Choosing N-representability conditions beyond P, Q and G: 7 electrons in 6 orbitals of the nitrate radical with its N–O4 bond stretched to 2.00 Å

The nitrate radical (NO₃, SMILES O=[N+]([O-])[O], with its heavy atoms numbered from the left), with its N–O4 bond stretched from 1.22 to 2.00 Å. It lies in the yz plane. Bond lengths in Å: O1–N, N–O3 1.22. We keep 7 electrons in 6 localized ROHF/cc-pVDZ orbitals of the doublet, and freeze the other 24. Filled in the mean field: 1 = σ(N–O4), 2 = px(O4), 3 = πx(O1–N). Half filled: 4 = py(O4). Empty: 5 = πx*(O1–N–O3), 6 = σ*(N–O4).

H = Σ h_pq E_pq + ½ Σ (pq|rs)(E_pq E_rs − δ_qr E_ps), where E_pq = a_p†a_q + b_p†b_q, and a and b annihilate up and down electrons. Our bounds are for this finite model, defined by these rounded integrals, with h_pq = h_qp, (pq|rs) = (qp|rs) = (rs|pq) and all others zero. All energies are in millihartree.
h11 = −3403, h22 = −3424, h33 = −2531, h44 = −3456, h55 = −2244, h66 = −3011, h14 = −6, h16 = 247, h23 = −7, h25 = −49, h35 = 120, h46 = −6
(11|11) = 608, (11|22) = 460, (11|33) = 336, (11|44) = 464, (11|55) = 422, (11|66) = 529, (22|22) = 801, (22|33) = 200, (22|44) = 734, (22|55) = 224, (22|66) = 488, (33|33) = 633, (33|44) = 201, (33|55) = 488, (33|66) = 341, (44|44) = 830, (44|55) = 224, (44|66) = 494, (55|55) = 554, (55|66) = 401, (66|66) = 517
(12|12) = 16, (13|13) = 10, (14|14) = 16, (15|15) = 31, (16|16) = 183, (24|24) = 41, (25|25) = 3, (26|26) = 21, (35|35) = 135, (36|36) = 7, (46|46) = 21, (56|56) = 16
(11|16) = 70, (11|23) = 4, (11|25) = 1, (11|35) = −84, (22|16) = −170, (22|23) = −4, (22|25) = 34, (22|35) = −25, (33|14) = 3, (33|16) = 88, (33|23) = −4, (33|25) = −13, (33|35) = 103, (33|46) = 3, (44|16) = −175, (44|23) = −3, (44|25) = 30, (44|35) = −24, (55|16) = 134, (55|23) = 2, (55|25) = −14, (55|35) = −48, (66|16) = 7, (66|23) = 1, (66|25) = 7, (66|35) = −52
(12|13) = 3, (12|15) = −4, (12|26) = −17, (12|36) = 1, (12|56) = −4, (13|15) = −17, (13|36) = 5, (13|56) = −11, (14|35) = 1, (14|46) = −18, (15|26) = −1, (15|36) = −9, (15|56) = 19, (16|23) = 4, (16|25) = −17, (16|35) = −43, (23|35) = −6, (24|45) = 2, (25|35) = 1, (26|56) = 1, (35|46) = 2, (36|56) = −6

How cheaply can we bound the energy E of the lowest doublet to within 0.5? The variational 2-RDM (two-electron reduced density matrix) lower bound, or bootstrap, is a semidefinite program. Its unknowns are the one- and two-body moments (expectation values), and it minimizes ⟨H⟩ under conditions that the true state meets. The moments that it finds, the minimizer, need not be those of any state. They can be taken real, and averaged over spin rotations and the changes of orbitals' signs that leave H unchanged. For an open shell, averaging over rotations makes the program smaller but the bound weaker. We start with the sum rules ⟨N⟩ = 7, ⟨E_pq N⟩ = 7⟨E_pq⟩ and ⟨S²⟩ = ¾, and with ⟨O†O⟩ ≥ 0 for every O that removes two electrons (the P condition), adds two (Q) or moves one (G). At each step we try further conditions, going on to larger ones, up to a limit, if none gains much. We shortlist them by their results, and from that list keep the cheapest that meets the target, or else the cheapest that gains at least two thirds as much as the best.

For orbital 1, say, α1 = a1†a1, β1 = b1†b1, α1′ = 1 − α1, n1 = E11, m1 = 2 − n1, q1 = n1 − 1, S1 is its spin, and z1, s1 and d1 project on zero, single and double occupation. A configuration lists the number of electrons in each orbital. The upper bound comes from a trial state, here the lowest doublet eigenvector, at −13524.04. Its main configurations, with their weights rounded down, are 222100 91.6%, 022102 3.7%, 220120 2.2%, 122101 0.88%, 121111 0.49%, 221110 0.46%. Numbers are computed in floating point unless they are called proved. Proved bounds are rounded outwards. Unproved energies and gains can be off by 1 in their last digit, as we round them so that they add up. Working uses the printed numbers, an expectation value given without working uses the unrounded moments, and a 0 may be a small number rounded.

Step 1. P, Q and G give −13536.41, which leaves a gap of 12.37. We show a few of the moments, rounded, in units of 10⁻³. We mostly pick ones that differ a lot from the trial state's, or that a test below depends on.
moment | meaning | trial state | minimizer
m2 | holes in px(O4) | 3 | 145
s4 | py(O4) singly occupied | 1000 | 934
z2 | px(O4) empty | 1 | 5
m2q4 | holes in px(O4) times excess electrons in py(O4) | 0 | 98
S2·S5 | spin correlation of px(O4) and πx*(O1–N–O3) | −1 | −17
S4·S5 | spin correlation of py(O4) and πx*(O1–N–O3) | −1 | −28
E61 | an electron from σ(N–O4) to σ*(N–O4) | −48 | −70
Against the trial state, the minimizer changes the terms of H that move no electrons by +14.5. Among the others, it saves most on moving an electron from σ(N–O4) to σ*(N–O4) (−13.6), then two electrons from σ(N–O4) and px(O4) to πx*(O1–N–O3) and σ*(N–O4) (−4.6).

To find the numbered tests, we scan thousands of simple inequalities at the minimizer, and pick a few that it breaks, favouring short ones with a large estimated gain. For contrast, we sometimes add one that it meets.

(1) The spin of πx*(O1–N–O3) can't pair fully with px(O4) and py(O4) at once. They have spin j ≤ 1, and its product with a spin ½ is at least −(j + 1)/2. So S5·(S2 + S4) ≥ −s5.
⟨s5 + S2·S5 + S4·S5⟩ = 18 + (−17) + (−28) = −27, which is impossible. The trial state gives 9.5. Mixing in 27/36.5 ≈ 74% of the trial state would repair it, so alone it can close at most that much of the gap.

(2) X = m2 − q4, or 3 less the electrons in px(O4) and py(O4), takes integer values, so X² ≥ X.
⟨X⟩ = ⟨m2 − q4⟩ = 145 − 65 = 80
⟨X²⟩ = ⟨1 + m2 + 2 z2 − s4 − 2 m2q4⟩ = 1000 + 145 + 2(5) − 934 − 2(98) = 25
⟨½X(X − 1)⟩ = ½(25) − ½(80) = −27.5, which is impossible. The trial state gives 0.7.

Erdahl's T1 condition is ⟨O†O + OO†⟩ ≥ 0 for any sum O of products of three annihilators. The three-body terms cancel. T2 is like T1, but for products of a creator followed by two annihilators. Braces limit O to some orbitals. Three sets in braces give the orbitals for each of O's three factors. Doublet or quartet limits O to that spin. We can ask that a few orbitals have a positive reduced density matrix, with only the electron numbers and spins that the other orbitals can complete. Its higher moments are new unknowns, shared with any other condition on those orbitals. The Brillouin conditions are ⟨[H, E_pq]⟩ = 0, which holds in any eigenstate.
A condition's cost is its number of Lagrange multipliers: one for an equation or inequality, and r(r + 1)/2 for each spin block with r rows, which makes 2034 for P, Q and G. Its least eigenvalue is that of its matrix at the current minimizer, in the moments' units, with a row for each distinct product of operators. Its gain is the rise in the bound when we add it and solve again. A density matrix has a row for each allowed state. Higher moments are chosen to make the least eigenvalue as large as possible, even where kept conditions share them.
To search for good orbitals for a type of condition, we estimate the gains of many choices, solve with up to three of the most promising, and list the best. Other candidates may just take the orbitals of a numbered test. In all we solve with 19 conditions, and list 9.
condition | cost | least eigenvalue | gain
(1) alone | 1 | – | 0.26
Brillouin conditions | 15 | – | 0.00
density matrix of {2,4} | 15 | −3.4 | 1.60
T1 on {1,5,6} | 37 | −9.6 | 0.74
T2 on {4,5} | 39 | −9.6 | 0.07
quartet T2 on {1,4,6} | 45 | −7.4 | 0.72
T1 on {3}{1,6}{2,5} | 46 | −9.9 | 1.89
quartet T1 on {1,2,3,5,6} | 55 | −9.9 | 0.71
density matrix of {2,4,5} | 104 | −0.95 | 1.76
Nothing comes from the Brillouin conditions, since P, Q and G are the same in any orbitals, so that no rotation of the minimizer can lower its energy. We keep the density matrix of {2,4}, and the gap falls to 10.77.

Step 2. The unit is now 10⁻⁴.
moment | meaning | trial state | minimizer
d5 | πx*(O1–N–O3) doubly occupied | 243 | 298
m2 | holes in px(O4) | 32 | 734
m1n6 | holes in σ(N–O4) times electrons in σ*(N–O4) | 1715 | 2127
S1·S5 | spin correlation of σ(N–O4) and πx*(O1–N–O3) | 12 | 51
E61 | an electron from σ(N–O4) to σ*(N–O4) | −481 | −484

(3) This tests the amplitude for moving an electron from px(O4) to πx(O1–N) with the T2 operators u = b5†a2a5, v = b5†a3a5 and w = b6†a1a5, writing (u,v) for ⟨u†v + vu†⟩.
(u,u) = ⟨α2α5β5′ + α2′α5′β5⟩ = ⟨α5 − α2′α5 + α2′β5 − α5β5⟩ = 363 − 144 + 91 − 298 = 12
(v,v) = ⟨α3α5β5′ + α3′α5′β5⟩ = ⟨α5 − α3′α5 + α3′β5 − α5β5⟩ = 363 − 330 + 289 − 298 = 24
(w,w) = ⟨α1α5β6′ + α1′α5′β6⟩ = ⟨α5 − α1′α5 + α1′β6 − α5β6⟩ = 363 − 107 + 518 − 119 = 655
(u,v) = ⟨a3†a2α5 − a3†a2β5⟩ = −21 − 26 = −47
(u,w) = ⟨−a2†b6†b5a1⟩ = −60
(v,w) = ⟨−a3†b6†b5a1⟩ = −113
For O = 4u + 4v + w, (O,O) = 16(12) + 16(24) + 655 + 32(−47) + 8(−60) + 8(−113) = −1657, which is impossible. The trial state gives 568. So alone it can close at most 1657/2225 ≈ 74% of the gap.

(4) The spin of σ(N–O4) can couple to πx*(O1–N–O3) only while that holds one electron, and S1·S5 is −¾ in a singlet and ¼ in a triplet. So S1·S5 ≤ ¼ s5.
⟨¼ s5 − S1·S5⟩ = ¼(130) − 51 = −18.5, which is impossible. The trial state gives 17.7. So alone it can close at most 18.5/36.2 ≈ 51% of the gap.

(5) This tests the spins and occupations of σ(N–O4), πx*(O1–N–O3) and σ*(N–O4) with the T1 operators u = a1b5a6 and v = b1a5a6.
(u,u) = ⟨α1β5α6 + α1′β5′α6′⟩ = ⟨α1′ − α1′β5 − α1′α6 + β5α6⟩ = 546 − 141 − 546 + 119 = −22, which is already impossible
(v,v) = ⟨β1α5α6 + β1′α5′α6′⟩ = ⟨β1′ − β1′α5 − β1′α6 + α5α6⟩ = 546 − 141 − 518 + 102 = −11, which is already impossible
(u,v) = ⟨−a1†b5†b1a5⟩ = 34
For O = u − v, (O,O) = −22 + (−11) − 2(34) = −101, which is impossible. The trial state gives 53. So alone it can close at most 101/154 ≈ 66% of the gap.

T2′ extends T2 by letting each of its two squares add its own single annihilators, on any of the same orbitals, to O.
We solve with 31 conditions, and list 12. From a long list like this one we also drop some at random, but never the best of all.
condition | cost | least eigenvalue | gain
(4) alone | 1 | – | 0.06
(3) alone | 1 | – | 0.40
(5) alone | 1 | – | 0.14
(4) for every choice of orbitals | 30 | – | 0.10
quartet T2 on {1,4,6} | 45 | −124 | 1.45
T1 on {3}{1,6}{2,5} | 46 | −72 | 0.92
T1 on {5}{1,3}{1,5,6} | 51 | −66 | 0.94
(5) for every choice of orbitals | 60 | – | 0.20
T2 on {5,6}†{5}{1,2,3} | 99 | −50 | 0.53
T1 on {1,3,5,6} | 220 | −73 | 2.41
T2′ on {1,4,6}†{1,4}{1,6} | 423 | −228 | 1.62
T1 on {2,5}{1,3,5,6}{1,3,5,6} | 451 | −84 | 3.20
The last addition has raised the gain of quartet T2 on {1,4,6} from 0.72 to 1.45. We keep T1 on {1,3,5,6}, and the gap falls to 8.36.

Step 3.
moment | meaning | trial state | minimizer
m2 | holes in px(O4) | 32 | 950
s4 | py(O4) singly occupied | 10000 | 9321
m1n6 | holes in σ(N–O4) times electrons in σ*(N–O4) | 1715 | 2077
E61 | an electron from σ(N–O4) to σ*(N–O4) | −481 | −518
E64² | a pair from py(O4) to σ*(N–O4) | 0 | −470

(6) This tests the amplitude for moving a pair from px(O4) to σ*(N–O4) with the T1 operators u = a1a6b6, v = a1a4b4 and w = a1a2b2.
(u,u) = ⟨α1α6β6 + α1′α6′β6′⟩ = ⟨α1′ − α1′α6 − α1′β6 + α6β6⟩ = 532 − 529 − 509 + 554 = 48
(v,v) = ⟨α1α4β4 + α1′α4′β4′⟩ = ⟨α1′ − α1′α4 − α1′β4 + α4β4⟩ = 532 − 350 − 256 + 672 = 598
(w,w) = ⟨α1α2β2 + α1′α2′β2′⟩ = ⟨1 − α1′ − α2′ − β2′ + α1′α2′ + α1′β2′ + α2′β2′⟩ = 10000 − 532 − 475 − 475 + 95 + 80 + 62 = 8755
(u,v) = ⟨a6†b6†b4a4⟩ = −235
(u,w) = ⟨a6†b6†b2a2⟩ = −732
(v,w) = ⟨a4†b4†b2a2⟩ = 18
For O = 10u + 3v + w, (O,O) = 100(48) + 9(598) + 8755 + 60(−235) + 20(−732) + 6(18) = −9695, which is impossible. The trial state gives 5471.

We solve with 23 conditions, and list 11.
condition | cost | least eigenvalue | gain
(6) with any coefficients | 6 | −92 | 0.32
T1 on {2,3,5} | 37 | −48 | 0.31
quartet T1 | 210 | −59 | 0.61
T1 on {1,2,4,6} | 220 | −103 | 0.98
quartet T2 on {1,2,4,6} | 300 | −90 | 1.54
T1 on {1,2}{1,5,6}{2,3,6} | 396 | −85 | 1.09
T2 on {1,4,6} | 423 | −214 | 1.04
T1 on {2,5}{1,3,5,6}{1,3,5,6} | 451 | −81 | 1.41
T2′ on {1,4,6} | 606 | −214 | 1.87
quartet T2 on {1,2,5,6}†{1,3,5,6}{2,3,5,6} | 820 | −73 | 1.10
T1 on {1,2,3,5,6} | 875 | −98 | 2.26
We keep quartet T2 on {1,2,4,6}, and the gap falls to 6.82.

Step 4.
moment | meaning | trial state | minimizer
m2 | holes in px(O4) | 32 | 1037
s4 | py(O4) singly occupied | 10000 | 9204
z1 | σ(N–O4) empty | 393 | 390
m1n6 | holes in σ(N–O4) times electrons in σ*(N–O4) | 1715 | 1913
E61 | an electron from σ(N–O4) to σ*(N–O4) | −481 | −518
Against the trial state, the minimizer changes the terms of H that move no electrons by +10.3. Among the others, it saves most on moving an electron from σ(N–O4) to σ*(N–O4) (−6.9), then two electrons from σ(N–O4) and px(O4) to πx*(O1–N–O3) and σ*(N–O4) (−3.4), then two electrons from σ(N–O4) and πx(O1–N) to πx*(O1–N–O3) and σ*(N–O4) (−2.3).

(7) X = n6 − m1, the electrons in σ(N–O4) and σ*(N–O4) less 2, takes integer values, so X² ≥ X.
⟨X⟩ = ⟨n6 − m1⟩ = 1229 − 1001 = 228
⟨X²⟩ = ⟨m1 + n6 + 2 z1 + 2 d6 − 2 m1n6⟩ = 1001 + 1229 + 2(390) + 2(470) − 2(1913) = 124
⟨½X(X − 1)⟩ = ½(124) − ½(228) = −52, which is impossible. The trial state gives 17.6.

(8) Let F be the part of H on py(O4) and πx*(O1–N–O3), with the mean field of electrons outside (2 in orbital 1, 2 in orbital 2, 2 in orbital 3), which makes h44 = −715, h55 = −145 and h45 = 0.
Diagonalizing it for each number of electrons and spin that can occur there, and rounding down to eighths, shows that F is at least: (0, 0) 0, (1, ½) −715, (2, 0) −636, (2, 1) −636, (3, ½) −297, (4, 0) 560.
With X = n4 + n5 − 1 and T = S4 + S5, it follows that F ≥ L = −650.5 − 180 X + 194 X² − 86 T². This is a subsystem constraint.
As plain numbers, the minimizer has ⟨F⟩ = −674.96, ⟨X⟩ = 0.1504, ⟨X²⟩ = 0.2973 and ⟨T²⟩ = 0.6895, so ⟨F − L⟩ = −674.96 + 650.5 + 180(0.1504) − 194(0.2973) + 86(0.6895) ≈ 4.23, so it holds. The trial state gives 8.53.

We solve with 14 conditions, and list 6.
condition | cost | least eigenvalue | gain
(7) for every choice of orbitals | 15 | – | 0.28
Brillouin conditions | 15 | – | 0.15
quartet T1 | 210 | −52 | 0.63
quartet T2 on {2,3,5,6} | 300 | −72 | 0.40
T2 on {1,4,6} | 423 | −160 | 0.25
T1 on {1,2,3,5,6} | 875 | −75 | 2.25
We keep T1 on {1,2,3,5,6}, and the gap falls to 4.57.

Step 5.
moment | meaning | trial state | minimizer
m2 | holes in px(O4) | 32 | 600
s4 | py(O4) singly occupied | 10000 | 9581
m1n6 | holes in σ(N–O4) times electrons in σ*(N–O4) | 1715 | 1835
E61 | an electron from σ(N–O4) to σ*(N–O4) | −481 | −502
E64² | a pair from py(O4) to σ*(N–O4) | 0 | −319

(9) This tests the amplitude for moving a pair from py(O4) to σ*(N–O4) with the T1 operators u = a1a6b6, v = a1a4b4 and w = a1a2b2.
(u,u) = ⟨α1α6β6 + α1′α6′β6′⟩ = ⟨α1′ − α1′α6 − α1′β6 + α6β6⟩ = 488 − 464 − 453 + 460 = 31
(v,v) = ⟨α1α4β4 + α1′α4′β4′⟩ = ⟨α1′ − α1′α4 − α1′β4 + α4β4⟩ = 488 − 253 − 266 + 415 = 384
(w,w) = ⟨α1α2β2 + α1′α2′β2′⟩ = ⟨1 − α1′ − α2′ − β2′ + α1′α2′ + α1′β2′ + α2′β2′⟩ = 10000 − 488 − 300 − 300 + 39 + 36 + 24 = 9011
(u,v) = ⟨a6†b6†b4a4⟩ = −159
(u,w) = ⟨a6†b6†b2a2⟩ = −454
(v,w) = ⟨a4†b4†b2a2⟩ = 8
For O = 17u + 6v + w, (O,O) = 289(31) + 36(384) + 9011 + 204(−159) + 34(−454) + 12(8) = −15982, which is impossible. The trial state gives 3909. So alone it can close at most 15982/19891 ≈ 80% of the gap.

We solve with 14 conditions, and list 8.
condition | cost | least eigenvalue | gain
(9) alone | 1 | – | 0.18
Brillouin conditions | 15 | – | 0.00
T2 on {4,6} | 39 | −17 | 0.00
T1 on {1,6}{1,4,5}{4,5,6} | 181 | −134 | 0.29
quartet T1 | 210 | −65 | 0.09
quartet T2 on {1,4,5,6} | 300 | −16 | 0.16
density matrix of {1,2,4,6} | 846 | −5.3 | 2.04
T1 on {1,2,4,5,6} | 875 | −139 | 0.57
We keep the density matrix of {1,2,4,6}, and the gap falls to 2.53.

Step 6.
moment | meaning | trial state | minimizer
m2 | holes in px(O4) | 32 | 256
s4 | py(O4) singly occupied | 10000 | 9836
S3·S4 | spin correlation of πx(O1–N) and py(O4) | 5 | 64
E61 | an electron from σ(N–O4) to σ*(N–O4) | −481 | −499
E43E54 | electrons from πx(O1–N) to py(O4) and from py(O4) to πx*(O1–N–O3) | 301 | 745

(10) This tests the amplitude for moving an electron from πx(O1–N) to πx*(O1–N–O3) with the T1 operators u = b3a4a5, v = a3b4a5, w = a3b3a4 and x = a4a5b5.
(u,u) = ⟨β3α4α5 + β3′α4′α5′⟩ = ⟨β3′ − β3′α4 − β3′α5 + α4α5⟩ = 36
(v,v) = ⟨α3β4α5 + α3′β4′α5′⟩ = ⟨α3′ − α3′β4 − α3′α5 + β4α5⟩ = 12
(w,w) = ⟨α3β3α4 + α3′β3′α4′⟩ = ⟨α4 + α3′β3′ − α3′α4 − β3′α4⟩ = 4952
(x,x) = ⟨α4α5β5 + α4′α5′β5′⟩ = ⟨1 − α4 − α5 − β5 + α4α5 + α4β5 + α5β5⟩ = 4883
(u,v) = ⟨−a3†b4†b3a4⟩ = 43
(u,w) = ⟨−a5†a3β3′ + a5†a3α4⟩ = −354
(u,x) = ⟨−b5†b3 + b5†b3α4 + b5†b3α5⟩ = 352
(v,w) = ⟨a5†b4†b3a4⟩ = 106
(v,x) = ⟨−a4†b5†b4a3⟩ = −106
(w,x) = ⟨a5†b5†b3a3⟩ = −1525
For O = 13u − 12v + w − x, (O,O) = 169(36) + 144(12) + 4952 + 4883 − 312(43) + 26(−354) − 26(352) − 24(106) + 24(−106) − 2(−1525) = −16163, which is impossible. The trial state gives 9296.

We solve with 24 conditions, and list 12.
condition | cost | least eigenvalue | gain
(10) with any coefficients | 10 | −52 | 0.02
T2 on {3,4} | 39 | −9.6 | 0.01
density matrix of {3,4,5} | 104 | −7.3 | 0.04
quartet T1 | 210 | −6.8 | 0.03
quartet T2 on {2,3,5,6} | 300 | −15 | 0.05
density matrix of {1,3,4,6} | 846 | −1.7 | 0.91
T1 on {1,3,4,5,6} | 875 | −68 | 0.10
T1 on {1,2,4,5,6} | 875 | −19 | 0.06
density matrices of {1,3,4,6} and {1,3,5,6} | 1692 | −1.7 | 1.23
all of T1 | 2695 | −84 | 0.29
T2′ on {1,3,4,5}†{1,3,5}{2,4,5,6} | 6450 | −88 | 0.38
T2′ on {1,2,3,4,5,6}†{3,5,6}{1,2,3,4,5,6} | 17853 | −157 | 1.88
The last addition has cut the gain of T1 on {1,2,4,5,6} from 0.57 to 0.06. We keep T2′ on {1,2,3,4,5,6}†{3,5,6}{1,2,3,4,5,6}, and the gap falls to 0.65.

We stop here, as the conditions have grown too costly.

These six additions cost 20109, and fall short of the target. Leaving out each addition in turn would lose 0.00, 0.00, 0.00, 0.03, 0.59 and 1.88. For comparison, P, Q and G would leave 5.51 with all of T1 at a cost of 2695, or 0.42 with all of T2′ at a cost of 30201.

For the member of the multiplet with Sz = S, which S₊ annihilates, instead of the average over rotations, P, Q and G alone would cost 5772 and leave an energy gap of 6.94.

For the conditions that we kept, the Lagrange multipliers write H as a constant plus terms with nonnegative expectation values (a sum-of-squares certificate, too long to print). Rounding them and the trial state, checking in exact arithmetic and rounding the result outwards proves −13524.69 ≤ E ≤ −13524.03.
Evaluating the certificate in the trial state shows where the remaining gap is, rounded so as to add up: 0.01 in P, 0.06 in Q, 0.14 in G, 0.02 in T1 on {1,2,3,5,6}, 0.11 in the density matrix of {1,2,4,6} and 0.31 in T2′ on {1,2,3,4,5,6}†{3,5,6}{1,2,3,4,5,6}. The other conditions have under 0.01 each.